Lowest level of a quantum-well structure with 150 meV barriers

In this cross-section the outer rectangles reach to infinity. The inner columns are 8, 6 and 3 nm wide, and the inner rows, from the top, 6 and 6 nm high.

  1    2    3    4    5
  6   [7]  [8]   9   10
 11  [12] [13] [14]  15
 16   17  [18]  19   20

Brackets mark the well material, with V = 0 and effective mass m = 0.067. Elsewhere V = 150 meV and m = 0.084. Bound the lowest level E of −∇·c∇ + V in the plane, where c = (38.1/m) meV·nm², and its binding energy below the continuum of the quantum wells. Where is the coarse lower bound's slack?

Bounds, including those on the binding energy, are rounded outwards (lower ones down, upper ones up). Gaps and binding energies come from the printed bounds.

In meV and nm, c = 568.7 in the well and 453.6 outside. Motion along any one column or row costs at least that line's one-dimensional lowest level ε.

line | well widths | ε ≥
column 1, 6, 11, 16 | no well | 150
column 2, 7, 12, 17 | 12 nm | 20.8
column 3, 8, 13, 18 | unbounded | 0
column 4, 9, 14, 19 | 6 nm | 50.7
column 5, 10, 15, 20 | no well | 150
row 1, 2, 3, 4, 5 | no well | 150
row 6, 7, 8, 9, 10 | 14 nm | 16.5
row 11, 12, 13, 14, 15 | 17 nm | 12.2
row 16, 17, 18, 19, 20 | 6 nm | 50.7

The outermost lines put the continuum's edge between 50.7143 and 50.7144. With ε as the potential along the other axis, and the smaller c throughout, the adiabatic bound is E ≥ 22.0 by columns and 28.2 by rows. Hard walls around a 14×12 nm rectangle give E ≤ 568.7×85π²/7056 ≤ 67.7, too high to show binding.

Hersch's method gives each shared border its own number p, and adds p∫ψ² over that border to the energy on one side and −p∫ψ² on the other, which changes nothing in total. Each rectangle then separates into intervals with these Robin coefficients at their ends (c∂ψ/∂n + pψ = 0), and E is at least the lowest rectangle's level. The table gives each interval's two coefficients and its ground state, with rounded constants and coordinates measured within the rectangle, and adds up the exact levels, each rounded down.

rectangle | x ends: ground state | y ends: ground state | level ≥
1 | (open, −166): exp(0.366x) | (−162, open): exp(−0.357y) | 150 − 60.8 − 57.9 = 31.3
2 | (166, 6): sin(0.156x + 0.40) | (−242, open): exp(−0.534y) | 150 + 11.0 − 129.2 = 31.8
3 | (−6, 180): sin(0.179(6−x) + 0.42) | (−244, open): exp(−0.538y) | 150 + 14.5 − 131.3 = 33.2
4 | (−180, 194): sinh(0.394(3−x) + 1.6) | (−148, open): exp(−0.326y) | 150 − 70.4 − 48.3 = 31.3
5 | (−194, open): exp(−0.428x) | (−126, open): exp(−0.278y) | 150 − 83.0 − 35.1 = 31.9
6 | (open, −244): exp(0.538x) | (−6, 162): sin(0.174(6−y) + 0.45) | 150 − 131.3 + 13.6 = 32.3
7 | (244, 4): sin(0.158x + 0.35) | (−14, 242): sin(0.174(6−y) + 0.39) | 14.1 + 17.1 = 31.2
8 | (−4, 204): sin(0.178(6−x) + 0.46) | (−28, 244): sin(0.153(6−y) + 0.34) | 18.0 + 13.2 = 31.2
9 | (−204, 196): cosh(0.451(3−x) + 1.9) | (−110, 148): sinh(0.238(6−y) + 0.93) | 150 − 92.3 − 25.8 = 31.9
10 | (−196, open): exp(−0.432x) | (−124, 126): sinh(0.273(6−y) + 2.4) | 150 − 84.7 − 33.9 = 31.4
11 | (open, −248): exp(0.547x) | (206, 6): sin(0.203y + 0.42) | 150 − 135.6 + 18.6 = 33.0
12 | (248, −14): sin(0.136x + 0.30) | (180, 14): sin(0.192y + 0.55) | 10.5 + 20.9 = 31.4
13 | (14, 108): cos(0.166x − 0.15) | (82, 28): cos(0.167y − 0.71) | 15.7 + 15.8 = 31.5
14 | (−108, 260): sin(0.0423(3−x) + 0.092) | (114, 110): cos(0.234y − 0.71) | 1.0 + 31.0 = 32.0
15 | (−260, open): exp(−0.573x) | (124, 124): cos(0.266y − 0.80) | 150 − 149.1 + 32.1 = 33.0
16 | (open, −106): exp(0.234x) | (open, −206): exp(0.454y) | 150 − 24.8 − 93.6 = 31.6
17 | (106, −146): cosh(0.322x + 0.92) | (open, −180): exp(0.397y) | 150 − 47.2 − 71.5 = 31.3
18 | (146, 200): cos(0.276x − 0.75) | (open, −82): exp(0.144y) | 43.2 − 11.9 = 31.3
19 | (−200, 196): cosh(0.442(3−x) + 2.3) | (open, −114): exp(0.251y) | 150 − 88.5 − 28.7 = 32.8
20 | (−196, open): exp(−0.432x) | (open, −124): exp(0.273y) | 150 − 84.7 − 33.9 = 31.4

Hence E ≥ 31.2, set by rectangles 7 and 8. Subdividing tightens this. Each row below uses the optimal p on its grid for the lower bound, and Rayleigh–Ritz with piecewise biquadratic functions for the upper one. Those end in exponential tails.

parts per inner side | per open side | numbers p | lower | upper | gap/binding | time
1 | 1 | 31 | 31.52 | 33.09 | 8.4% | 8 ms
2 | 2 | 142 | 31.93 | 32.24 | 1.7% | 20 ms
4 | 4 | 604 | 32.071 | 32.134 | 0.34% | 60 ms
8 | 8 | 2488 | 32.112 | 32.128 | 0.086% | 0.2 s
16 | 17 | 10676 | 32.1232 | 32.1272 | 0.022% | 1.4 s

It binds by 18.5871 to 18.5912 meV (the table divides by the first), where the adiabatic bound allows 22.6 and the certificate 19.6.

With undivided rectangles, the best p makes all 20 levels equal, and their Lagrange multipliers act as probabilities. On the best trial state the 20 inequalities have a total slack of 32.1272 − 31.52 ≈ 0.61. The shares, uncertified, are:

rectangle | multiplier | trial probability | slack
13 | 25.0% | 25.4% | 15.3%
12 | 22.8% | 23.1% | 10.9%
7 | 18.7% | 19.0% | 0.5%
8 | 14.7% | 15.5% | 5.2%
18 | 9.5% | 7.7% | 14.5%
14 | 3.5% | 3.3% | 3.7%
17 | 1.7% | 1.9% | 38.0%
9 | 0.8% | 0.9% | 5.0%
2 | 0.7% | 0.7% | 0.1%
19 | 0.8% | 0.7% | 4.3%
3 | 0.5% | 0.5% | 0.1%
16 | <0.1% | <0.1% | 1.0%
the other eight together | 1.3% | 1.3% | 1.4%